IMS localization for one electron and a row of nuclei

(a) One electron has H = −∇² − Σ2Zᵢ/rᵢ in Rydberg units, with fixed charges Z = (1, 3) on a line at x = (0, 4). Enclose its lowest energy E₀, without the nuclei's repulsion.
(b) As in (a), with x = (0, 6).
(c) As in (a), with x = (0, 16).

Bounds are rounded outwards (lower ones down, upper ones up), and each ramp's cost is rounded up. Percentage gaps come from the rounded numbers as printed.

(a) Sharing the kinetic energy in proportion to the charges gives the united atom's energy. The united atom gives E₀ ≥ −(1 + 3)² = −16. To use the distances, write H = ΣJHJ − Σ|∇J|² for cut-offs J on overlapping slabs, with ΣJ² = 1. A cosine ramp of width w costs π²/(4w²) < 5/(2w²), and a slab pays for its narrower ramp. With the kinetic energy a slab's own nucleus gives at least −Z², and each other one at least −2Z over its distance from the slab.

With the ramp on [3/2, 3], the slabs give
  around x = 0: −1 − 6 − 10/9 = −73/9 > −8.12
  around x = 4: −9 − 4/3 − 10/9 = −103/9 > −11.45
and E₀ is at least the least of these.

The 1s state of charge Z has ⟨1/r⟩ = 1/R − (1/R + Z)e^(−2ZR) about a point at distance R. The 1s state at x = 4 gives E₀ ≤ −9 − 1/2 + 13e^(−24)/2 < −9.49.

So −11.45 ≤ E₀ ≤ −9.49, a gap of 21% of the upper bound's size.

(b) The united atom gives E₀ ≥ −(1 + 3)² = −16.

With the ramp on [2, 5], the slabs give
  around x = 0: −1 − 6 − 5/18 = −131/18 > −7.28
  around x = 6: −9 − 1 − 5/18 = −185/18 > −10.28
and E₀ is at least the least of these.

The 1s state at x = 6 gives E₀ ≤ −9 − 1/3 + 19e^(−36)/3 < −9.33.

So −10.28 ≤ E₀ ≤ −9.33, a gap of 10% of the upper bound's size.

(c) The united atom gives E₀ ≥ −(1 + 3)² = −16.

With the ramp on [9, 15], the slabs give
  around x = 0: −1 − 6 − 5/72 = −509/72 > −7.070
  around x = 16: −9 − 2/9 − 5/72 = −223/24 > −9.292
and E₀ is at least the least of these.

The 1s state at x = 16 gives E₀ ≤ −9 − 1/8 + 49e^(−96)/8 < −9.124.

So −9.292 ≤ E₀ ≤ −9.124, a gap of 1.8% of the upper bound's size.